# A lower bound from separate bonds, with squares for the couplings between them: 6 electrons in 5 orbitals of the cation CC=[OH+]

The cation C₂H₅O⁺ (SMILES CC=[OH+], with its heavy atoms numbered from the left). Bond lengths in Å: C2–O 1.25; O–H8 0.99. We keep 6 electrons in 5 atom-centred combinations of RHF/def2-SVP orbitals, and freeze the other 18. They are 1 = sp(O→H8), 2 = s(H8), 3 = sp(O), 4 = p(C2), 5 = p(O). Only the Coulomb integrals (pp|qq) and the larger exchange integrals (pq|pq) are kept, and the mean field of the others is included in h.

H = Σ h_pq E_pq + ½ Σ (pq|rs) (E_pq E_rs − δ_qr E_ps), where E_pq = a†_p↑ a_q↑ + a†_p↓ a_q↓. It is defined by these rounded integrals, in units of 5 millihartree, with h_pq = h_qp and (pq|rs) = (qp|rs) = (rs|pq). Any others are zero.
h11 = −943, h22 = −558, h33 = −879, h44 = −445, h55 = −850, h12 = −86, h13 = −29, h23 = −20, h45 = −32
(11|11) = 213, (11|22) = 110, (11|33) = 149, (11|44) = 68, (11|55) = 160, (22|22) = 155, (22|33) = 80, (22|44) = 50, (22|55) = 86, (33|33) = 178, (33|44) = 66, (33|55) = 146, (44|44) = 124, (44|55) = 73, (55|55) = 163
(13|13) = 12, (15|15) = 16, (35|35) = 16

Proved bounds are rounded outwards, the gaps between them come from the printed numbers, and a number after “at most” is rounded up. Means, estimates and other approximate numbers below are rounded one at a time, so a list of them can miss its exact total in the last digit, and one that shows as zero may just be small. The bounds and gains that are used to compare choices come from unrounded coefficients, so a proof with rounded ones can differ from them. Choices that are combined are tuned again together, so their gains do not simply add.

The aim is to bound the lowest energy E of 6 electrons from below, while solving nothing larger than two orbitals. Write E12 for E_pq with p = 1 and q = 2, n1 = E11, T12 = E12 + E21, d1 = n1 (n1 − 1)/2 for double occupation, and |X|² = X†X.

An exchange integral K = (pq|pq) contributes −½ K n_p n_q − 2K S_p·S_q + K P_pq to H, where S_p is the spin in orbital p and P_pq = (E_pq² + E_qp²)/2 moves a pair. Between fragments, count its first term as part of the Coulomb repulsion.

## Choosing the fragments

Keep together pairs of orbitals that form bonds in the Hartree–Fock state, and give each fragment the number of electrons that it has there, rounded:
A: orbitals 1 and 2, joined by h12 = −86, with two electrons
B: orbital 3, with two electrons
C: orbitals 4 and 5, joined by h45 = −32, with two electrons
Solving each bond in the mean field of the rest gives occupations near m = (1.4, 0.6, 2, 0.4, 1.6). The potential that these put on each orbital from the other fragments is (556.4, 317.6, 495.4, 257.2, 540.4). Measure each fragment's excess of electrons Q, and each bond's dipole D, from them:
QA = n1 + n2 − 2, QB = n3 − 2, QC = n4 + n5 − 2
DA = (n1 − n2)/2 − 0.4, DC = (n4 − n5)/2 + 0.6

Then, with the mean field's double counting as the constant,
H = −1463.92 + HA + HB + HC + W − 29 T13 − 20 T23 − 24 S1·S3 + 12 P13 − 32 S1·S5 + 16 P15 − 32 S3·S5 + 16 P35
HA = −386.6 n1 − 240.4 n2 + 213 d1 + 155 d2 + 110 n1 n2 − 86 T12
HB = −383.6 n3 + 178 d3
HC = −187.8 n4 − 309.6 n5 + 124 d4 + 163 d5 + 73 n4 n5 − 32 T45
W = 111.5 QA QB + 89 QA QC − 60 QA DC + 102 QB QC + 63 QB DA − 72 QB DC + 42 QC DA − 48 DA DC

## A trial state

Each bond's lowest singlet comes from a 3 × 3 matrix. With the electrons created in the order of their orbitals, up before down, the fragments' states are close to
φA = 50|20⟩ + 35|↑↓⟩ − 35|↓↑⟩ + 17|02⟩, with ⟨HA⟩ ≈ −681.04 and ⟨DA²⟩ ≈ 0.35
φB = |2⟩, with ⟨HB⟩ ≈ −589.20
φC = 7|20⟩ + 28|↑↓⟩ − 28|↓↑⟩ + 50|02⟩, with ⟨HC⟩ ≈ −491.27 and ⟨DC²⟩ ≈ 0.26
From the unrounded means, their product Φ has an energy of about −3225.44. Mixing in a little of what the couplings do to it, in amounts that are tuned numerically with the whole of H, gives
ψ = (1 + 0.13 DA DC + 0.03 E13 + 0.03 E23) Φ
and summing exactly over its determinants shows that E ≤ −3226.15.

## A first bound

Each T lies between −2 and 2, so the hops between fragments contribute at least −98. Each P_pq − 2 S_p·S_q is at least −1, as its two parts act on different occupations, so the exchange contributes at least −44. W has only cross terms, and since 2xy ≥ −x² − y², it becomes a sum of squares once enough of each Q² and D² is added. What is added is subtracted from that fragment's Hamiltonian. The amounts are tuned numerically. A Q² costs nothing so long as the fragment still prefers its own number of electrons, but a D² costs its mean value, so the tuning keeps those small.

Completing squares exactly, with the last Q eliminated, confirms that
W + 111.7 QA² + 94.6 QB² + 69.4 QC² + 32.2 DA² + 45.8 DC² ≥ 0.
Subtract from each fragment's Hamiltonian all the terms that were added for it to complete squares, and also μQ, with μ = −104, which changes nothing as the Q add up to zero. Its lowest levels with each number of electrons, rounded down, are then these.

| fragment | 0 | 1 | 2 | 3 | 4 |
| --- | --- | --- | --- | --- | --- |
| A | −659.96 | −647.39 | −692.93 | −648.90 | −689.96 |
| B | −586.40 | −582.20 | −589.20 | none | none |
| C | −502.09 | −496.31 | −505.14 | −484.84 | −501.89 |

Adding the lowest of each gives E ≥ −1463.92 − 98 − 44 − 692.93 − 589.2 − 505.14 = −3393.19.

The lower bound is at most 167.04 below the upper bound. Evaluating each nonnegative part in ψ shows where that slack lies.

| part | slack |
| --- | --- |
| the bound on the hops | 97.92 |
| the bound on the exchange | 44.00 |
| the quadratic form | 22.47 |
| fragment A, above its lowest level | 0.80 |
| fragment B, above its lowest level | 0.00 |
| fragment C, above its lowest level | 1.85 |

## What to improve

The couplings lower the energy from Φ to ψ by only about 0.71, as they act at second order, while this bound pays for them at first order. The cure is to use squares whose large part gives zero on Φ.

For the hops, it may help to use each bond's bonding and antibonding orbitals, which are nearly full and nearly empty unless the bond is stretched. Name them after the bond, with a star for antibonding. Before normalizing, simple ones are
A = (4, 3) and A* = (3, −4) on orbitals 1 and 2, with ⟨nA*⟩ ≈ 0.02 in φA
C = (1, 2) and C* = (2, −1) on orbitals 4 and 5, with ⟨nC*⟩ ≈ 0.02 in φC
Between the normalized orbitals, the hops are
−35.2 T(A, 3) − 1.4 T(A*, 3)

With the best coefficients, better squares would gain this much (computed, not proved).

| better squares for | gain |
| --- | --- |
| the hops as they stand | 66.14 |
| the hops in terms of bonding and antibonding orbitals | 95.82 |
| the exchange | 38.27 |
| the dipoles | 21.50 |

Combined with the exchange and the dipoles, the two ways of treating the hops would gain about 111.58 and 154.93 in all, when tuned together. Treat the hops in terms of bonding and antibonding orbitals, the exchange and the dipoles.

Besides rounding, two things can make a proof fall short: its tuning leaves safety margins, and it doesn't split a coupling between two fragments if either unrounded part would be under a fifth of it.

## Squares for the hops that Pauli's principle blocks

A hop τ T between two nearly full orbitals p and q can hardly act. Summing over spin, |α a_p† − τ a_q†|²/α = τ T_pq + α (2 − n_p) + (τ²/α)(2 − n_q), in which both new terms nearly vanish on Φ. Between two nearly empty orbitals, use |α a_p + τ a_q|²/α in the same way. With α tuned, and rounding up,
−35.2 T(A, 3) + 45.4(2 − nA) + 27.3(2 − n3) ≥ 0

## Squares for the charge transfer

Let [Q > 0] and [Q < 0] project on too many and too few electrons in the fragment of orbital p. Removing an electron from p either starts from Q > 0 or ends at Q < 0, so, summing over spin,
|α a_p [Q > 0] + τ a_q|²/α + |α′ a_p† [Q < 0] − τ a_q†|²/α′ = τ T_pq + α n_p [Q > 0] + (τ²/α) n_q + α′ (2 − n_p) [Q < 0] + (τ²/α′)(2 − n_q).
The terms with α and α′ act only on ionized fragments, whose levels have room to come down. A hop's coefficient can be split into a part τ for each of its ends, to use the room in both fragments. With tuned values, and rounding up,
−1.4 T(A*, 3) + 10 nA* [QA > 0] + 0.2 n3 + 2.3(2 − nA*) [QA < 0] + 0.86(2 − n3) ≥ 0

## Squares for the exchange

The spin S_p of one orbital in a bond turns the bond's singlet into its triplet. So does the anti-Hermitian spin current S_pq − S_qp, where S_pq = ½ a_p† σ a_q with σ the Pauli matrices. A combination Y of the two annihilates the singlet if, apart from its sign, the current's coefficient is the covalent amplitude divided by the sum of the ionic ones. Rounding that gives
Y1 = S1 − 0.52(S12 − S21)
Y5 = S5 + 0.49(S45 − S54)

The spin of a filled or empty orbital gives zero on Φ as it is, so there Y_p = S_p. For a spin S_r in another fragment, summing over components, |α Y_p + ½ τ S_r|²/α = τ S_p·S_r + α |Y_p|² + (τ²/4α) S_r², and α can grow until an excited level of p's fragment comes down to its ground state. With tuned values, and rounding up,
−24 S1·S3 + 21.6|Y1|² + 6.67 S3² ≥ 0
−32 S1·S5 + 51.2|Y1|² + 5 S5² ≥ 0
−32 S3·S5 + 19.7|Y5|² + 13 S3² ≥ 0

Removing a pair from orbital p, with b_p = a_p↓ a_p↑, either starts from Q > 0 in its fragment or ends at Q < −1. With brackets for the projectors on these, and e_p = 1 − n_p + d_p for an empty orbital, the squares |α b_p [Q > 0] + τ b_q|²/α + |α′ b_p† [Q < −1] + τ b_q†|²/α′ give, after rounding up,
12 P13 + 37.9 e3 [QB < −1] + 3.8 e1 ≥ 0
16 P15 + 63.7 d1 [QA > 0] + 4.02 d5 + 130 e1 [QA < −1] + 1.97 e5 ≥ 0
16 P35 + 11.59 e3 [QB < −1] + 22.1 e5 ≥ 0

## Squares for the dispersion

Give half of each product of two dipoles to each of its bonds. The terms of W with a dipole are then Σ D V, where the fields are
VA = 63 QB + 42 QC − 24 DC
VC = −60 QA − 72 QB − 24 DA
D doesn't vanish on a bond's state φ, but the anti-Hermitian current E_pq − E_qp excites φ in nearly the same way. So R = D + y (E_pq − E_qp) nearly annihilates it, when y minimizes the length of Rφ:
RA = DA − 0.39(E12 − E21), with ⟨|RA|²⟩ ≈ 0.004 in φA
RC = DC − 0.32(E45 − E54), with ⟨|RC|²⟩ ≈ 0.017 in φC
The current drops out of the cross term of the square w |R + V/2w|² = w |R|² + D V + V²/4w, because it commutes with V. That replaces D V by −V²/4w, a polarization energy, and subtracts w |R|² from the bond's Hamiltonian. So w can grow until that brings one of the bond's other levels down to φ. Tuning all the coefficients together gives w = 66.7 for A and w = 62.6 for C. What is left of W is its terms with two Q, which we call W′.

## The improved bound

Completing squares exactly, with the last Q eliminated, confirms that
W′ − VA²/266.8 − VC²/250.4 + 68.3 QA² + 78.2 QB² + 54.8 QC² + 9.8 DA² + 3.9 DC² ≥ 0.
Subtract from each fragment's Hamiltonian all the terms that were added for it to complete squares, and also μQ, with μ = −84, which changes nothing as the Q add up to zero. Its lowest levels with each number of electrons, rounded down, are then these.

| fragment | 0 | 1 | 2 | 3 | 4 |
| --- | --- | --- | --- | --- | --- |
| A | −682.64 | −685.65 | −686.60 | −685.37 | −647.14 |
| B | −586.61 | −588.92 | −589.60 | none | none |
| C | −435.21 | −478.16 | −498.45 | −496.65 | −494.96 |

Adding the lowest of each gives E ≥ −1463.92 − 686.6 − 589.6 − 498.45 = −3238.57.

The lower bound is at most 12.42 below the upper bound. Evaluating each nonnegative part in ψ shows where that slack lies.

| part | slack |
| --- | --- |
| the squares for T(A, 3) | 0.97 |
| the squares for T(A*, 3) | 0.45 |
| the squares for S1·S3 | 0.01 |
| the squares for P13 | 0.21 |
| the squares for S1·S5 | 1.46 |
| the squares for P15 | 2.46 |
| the squares for S3·S5 | 0.02 |
| the squares for P35 | 0.27 |
| the square with RA | 0.44 |
| the square with RC | 1.38 |
| the quadratic form | 3.13 |
| fragment A, above its lowest level | 0.65 |
| fragment B, above its lowest level | 0.00 |
| fragment C, above its lowest level | 0.96 |
| rounding of the total and of the rows above | 0.01 |

## Result

So −3238.57 ≤ E ≤ −3226.15 is proved for this Hamiltonian. The window is 12.42 wide (about 62 millihartree). Diagonalizing in floating point gives E ≈ −3226.41, which isn't part of the proof.